Mean-field theory and entanglement in a compass model in a field on a graph of five sites and five bonds

Each site has a spin ½ with Pauli matrices X, Y, Z, and a string is a product of these. Is the lowest energy of a product of single-site states also a lower bound on the lowest eigenvalue E₀?
  (a) H = −X₁X₂ − Z₁Z₃ − Z₂Z₄ − X₃X₄ − 2Y₄Y₅ − 2Z₁ − 2Z₂ − 2Z₃ − Z₄ − Z₅
  (b) H = 3X₁X₂ + 3Y₁Y₃ − 3Y₂Y₄ − 3Z₃Z₄ − 3X₄X₅ − X₁ − 2X₂ − 2X₃ − X₄ − X₅

Bounds are rounded outwards (lower ones down, upper ones up). Percentages come from the rounded numbers as printed.

(a) Such a product, with Bloch vectors (xᵢ, yᵢ, zᵢ), has the energy E = −x₁x₂ − z₁z₃ − z₂z₄ − x₃x₄ − 2y₄y₅ − 2z₁ − 2z₂ − 2z₃ − z₄ − z₅. Each vector has length at most 1, so with one Lagrange multiplier for each site,
  L = 3(x₁² + z₁²) + 3(x₂² + z₂²) + 3(x₃² + z₃²) + 3(x₄² + y₄² + z₄²) + 2(y₅² + z₅²) ≤ 14,
and completing the squares gives
  2E + L + 55/8 = 2(−y₄ + y₅)² + y₄² + (1/2)(2z₅ − 1)² + (1/3)(3x₁ − x₂)² + (8/3)x₂² + (1/3)(3x₃ − x₄)² + (8/3)x₄² + (1/3)(3z₁ − z₃ − 2)² + (8/3)(z₃ − 1)² + (1/3)(3z₂ − z₄ − 2)² + (1/24)(8z₄ − 5)².
So every product of single-site states, and every mixture of them, has E ≥ −(14 + 55/8)/2 = −167/16 = −10.4375.

Now allow entanglement, and take these blocks side by side (unnormalized, with Z = 1 on ↑):
  7|↑↑⟩ + |↓↓⟩ on sites 1 and 2, with ⟨Z₁⟩ = ⟨Z₂⟩ = 24/25, ⟨X₁X₂⟩ = 7/25
  7|↑↑↑⟩ − 2|↑↓↓⟩ + |↓↓↑⟩ on sites 3, 4 and 5, with ⟨Z₃⟩ = 26/27, ⟨Z₄⟩ = 22/27, ⟨Z₅⟩ = 23/27, ⟨X₃X₄⟩ = 7/27, ⟨Y₄Y₅⟩ = 14/27
A term's mean is the product of its parts' means in the blocks. This gives ⟨H⟩ = −7/25 − (24/25)·(26/27) − (24/25)·(22/27) − 7/27 − 2·(14/27) − 2·(24/25) − 2·(24/25) − 2·(26/27) − 22/27 − 23/27 = −2411/225 ≤ −10.7155. That is 2.7% deeper than the bound on products. So mean-field theory gives no lower bound, and every ground state is entangled.

On any set of mutually anticommuting strings P, Σ⟨P⟩² ≤ 1, because the operator Σ⟨P⟩P has the mean Σ⟨P⟩² and squares to that same number. These inequalities can be added with weights. The weighted sets
  5 × {X₁X₂, Z₁}
  5 × {X₁X₂, Z₂}
  2 × {X₁X₂, Z₁Z₃}
  1 × {Z₁Z₃, X₃X₄}
  5 × {X₃X₄, Z₃}
  3 × {X₃X₄, Y₄Y₅, Z₄}
  3 × {Z₂Z₄, X₃X₄, Y₄Y₅}
  3 × {Y₄Y₅, Z₅}
add up to 12⟨X₁X₂⟩² + 3⟨Z₁Z₃⟩² + 3⟨Z₂Z₄⟩² + 12⟨X₃X₄⟩² + 9⟨Y₄Y₅⟩² + 5⟨Z₁⟩² + 5⟨Z₂⟩² + 5⟨Z₃⟩² + 3⟨Z₄⟩² + 3⟨Z₅⟩² ≤ 27. By Cauchy–Schwarz, with each squared coupling divided by its coefficient in that sum,
  ⟨H⟩² ≤ 27·(1/12 + 1/3 + 1/3 + 1/12 + 4/9 + 4/5 + 4/5 + 4/5 + 1/3 + 1/3) = 1173/10,
so all states have ⟨H⟩ ≥ −10.8306.

Hence −10.8306 ≤ E₀ ≤ −10.7155, a gap of 1.1% of the trial energy's depth below the spectrum's mean (at 0). Numerically (uncertified) E₀ ≈ −10.7790, so the upper bound has 55% of the slack.

(b) Here E = 3x₁x₂ + 3y₁y₃ − 3y₂y₄ − 3z₃z₄ − 3x₄x₅ − x₁ − 2x₂ − 2x₃ − x₄ − x₅. With
  L = 3(x₁² + y₁²) + 4(x₂² + y₂²) + 3(x₃² + y₃² + z₃²) + 4(x₄² + y₄² + z₄²) + 4x₅² ≤ 18,
we have
  2E + L + 14/3 = 3(y₁ + y₃)² + 3(z₃ − z₄)² + z₄² + (1/3)(3x₃ − 2)² + (1/4)(4y₂ − 3y₄)² + (7/4)y₄² + (1/3)(3x₁ + 3x₂ − 1)² + (x₂ − 1)² + (1/4)(4x₄ − 3x₅ − 1)² + (7/4)(x₅ − 1)².
So every product of single-site states has E ≥ −(18 + 14/3)/2 = −34/3 ≥ −11.3334.

Now allow entanglement, and start from the state with X₁ = −1, X₂ = X₃ = X₄ = X₅ = 1. With c = cos θ and s = sin θ, U = exp(iθG/2) has U†PU = cP + i·sPG if P anticommutes with G. Apply U in turn for
  G = Y₁Z₃, c₁ = 4/5, s₁ = 3/5
  G = Z₃Y₄X₅, c₂ = 12/13, s₂ = 5/13
  G = Z₂Y₄, c₃ = 24/25, s₃ = −7/25
Only products of the fixed strings have nonzero means in the starting state, so ⟨X₁X₂⟩ = −c₁c₃ = −96/125, ⟨Y₁Y₃⟩ = −s₁c₂ = −36/65, ⟨Y₂Y₄⟩ = −s₃ = 7/25, ⟨Z₃Z₄⟩ = s₂c₃ = 24/65, ⟨X₄X₅⟩ = ⟨X₄⟩ = c₂c₃ = 288/325, ⟨X₁⟩ = −c₁ = −4/5, ⟨X₂⟩ = c₃ = 24/25, ⟨X₃⟩ = c₁c₂ = 48/65, ⟨X₅⟩ = 1. This gives ⟨H⟩ = 3·(−96/125) + 3·(−36/65) − 3·(7/25) − 3·(24/65) − 3·(288/325) + 4/5 − 2·(24/25) − 2·(48/65) − 288/325 − 1 ≤ −13.0547. That is 15% deeper than the bound on products, so the ground state is entangled.

The weighted sets
  3 × {X₁X₂, Y₁Y₃}
  1 × {Y₁Y₃, X₁}
  2 × {Y₁Y₃, Z₃Z₄, X₃}
  2 × {Y₂Y₄, X₂}
  1 × {Y₂Y₄, Z₃Z₄, X₄}
  1 × {X₅}
  3 × {Y₂Y₄, Z₃Z₄, X₄X₅}
add up to 3⟨X₁X₂⟩² + 6⟨Y₁Y₃⟩² + 6⟨Y₂Y₄⟩² + 6⟨Z₃Z₄⟩² + 3⟨X₄X₅⟩² + ⟨X₁⟩² + 2⟨X₂⟩² + 2⟨X₃⟩² + ⟨X₄⟩² + ⟨X₅⟩² ≤ 13. By Cauchy–Schwarz,
  ⟨H⟩² ≤ 13·(9/3 + 9/6 + 9/6 + 9/6 + 9/3 + 1 + 4/2 + 4/2 + 1 + 1) = 455/2,
so all states have ⟨H⟩ ≥ −√910/2 ≥ −15.0832.

Hence −15.0832 ≤ E₀ ≤ −13.0547, a gap of 16% of the trial energy's depth below the spectrum's mean (at 0). Numerically E₀ ≈ −13.1258, so the lower bound has 96% of the slack.